Randomly cut springs in a harmonic breathing pyrochlore lattice: the zero-point energy

Atoms of mass 1 on the infinite breathing pyrochlore lattice (up and down tetrahedra share corners) have one displacement x each. A site has 3 up bonds and 3 down bonds. A bond costs ½K(x_i − x_j)², with K = 1 (up) and 2 (down), and each site has a tether 2x². Independently, with probability 3/4, each up bond is removed.
Bound the quantum ground-state energy per atom, e, with ħ = 1.

Bounds and ranges, including those in percent, are rounded outwards (lower ends down, upper ends up). Gaps and other percentages come from the printed bounds.

Let ξ = 1 or 0 be the factor on an up bond's stiffness, so that ξ_k = ⟨ξᵏ⟩ = 1/4 for every k ≥ 1. With D the force-constant matrix in mass-weighted coordinates, e = ½ tr √D per atom. This is 1.778044 to 1.778045 if every ξ = 1, and 1.549038 to 1.549039 if every ξ = 0. It is jointly concave in the ξ's and, as a trace norm, jointly convex in their square roots. By Jensen's inequality, the uniform crystal with ξ = 1/4 gives e ≤ 1.6111, and that with ξ = 1/16 = ⟨√ξ⟩² gives e ≥ 1.5649. Raising one ξ lowers D^(−1/2), and with it the slope of e in any other, so e is also concave in the probability. Two pure domains thus give e ≥ 1/4 × 1.778044 + 3/4 × 1.549038 ≥ 1.6062.

At most μ₀ = 1 mode per atom can have ω > 0. The moments μ_k = tr Dᵏ per atom are sums over closed walks on the springs. Staying on one has the weight K(1/m_i + 1/m_j), and stepping to another at the same atom ±K/m (a tether is a spring with one end fixed). Using one up bond j times brings a factor ξ_j:
μ₁ = 10 + 3ξ₁ = 43/4
μ₂ = 112 + 60ξ₁ + 6ξ₂ + 6ξ₁² = 1031/8
μ₃ = 1312 + 1008ξ₁ + 180ξ₂ + 180ξ₁² + 12ξ₃ + 36ξ₁ξ₂ = 3251/2
μ₄ = 15616 + 15744ξ₁ + 3888ξ₂ + 4104ξ₁² + 480ξ₃ + 1440ξ₁ξ₂ + 24ξ₄ + 96ξ₁ξ₃ + 54ξ₂² + 36ξ₁²ξ₂ − 18ξ₁⁴ = 2688815/128

Now 2e sums ω over the modes, and μ_k sums ω²ᵏ. By Hölder's inequality, e ≤ ½√(μ₀μ₁) ≤ 1.6394 and e ≥ ½√(μ₁³/μ₂) ≥ 1.5523. Polynomials that are nonnegative for ω ≥ 0 and have no odd power beyond ω, summed over the modes, do better:
(ω − 3)⁴(ω² + 12ω + 45) = ω⁶ − 45ω⁴ + 1215ω² − 3888ω + 3645 ≥ 0, so 7776e ≤ 3645μ₀ + 1215μ₁ − 45μ₂ + μ₃, or e ≤ 1.6117.
ω(ω − 3)²(ω − 4)²(61ω³ + 854ω² + 4309ω + 8232) = 61ω⁸ − 3194ω⁶ + 64621ω⁴ − 762480ω² + 1185408ω ≥ 0, so 2370816e ≥ 762480μ₁ − 64621μ₂ + 3194μ₃ − 61μ₄, or e ≥ 1.5940.

Such polynomials with n double roots need the moments up to μ_2n, and the best roots are Gauss nodes. The moments are exact, from an expansion in the fluctuations of ξ with the listed number of terms.
n | μ_2n/μ_(2n−1) | terms | e ≥ | e ≤ | gap/upper bound | seconds from n − 1 to n
2 | 12.9 | 88 | 1.6033 | 1.6094 | 0.38% | 0.002
3 | 13.2 | 599 | 1.608581 | 1.608770 | 0.012% | 0.004
4 | 13.5 | 3704 | 1.608716 | 1.608751 | 0.0022% | 0.01
5 | 13.7 | 22917 | 1.608747 | 1.608749 | 0.00012% | 0.08
In all, 1.608747 ≤ e ≤ 1.608749.

The random mixture lies 0.152% to 0.154% above two pure domains. At other probabilities, with n = 6:
probability | μ₁ | μ₂ | e ≥ | e ≤ | excess over domains
0.1 | 12.7 | 176.26 | 1.756275 | 1.756276 | 0.064% to 0.065%
0.25 | 12.25 | 164.875 | 1.723172 | 1.723173 | 0.138% to 0.139%
0.5 | 11.5 | 146.5 | 1.666765 | 1.666766 | 0.193% to 0.194%
0.9 | 10.3 | 118.66 | 1.573130 | 1.573131 | 0.075% to 0.076%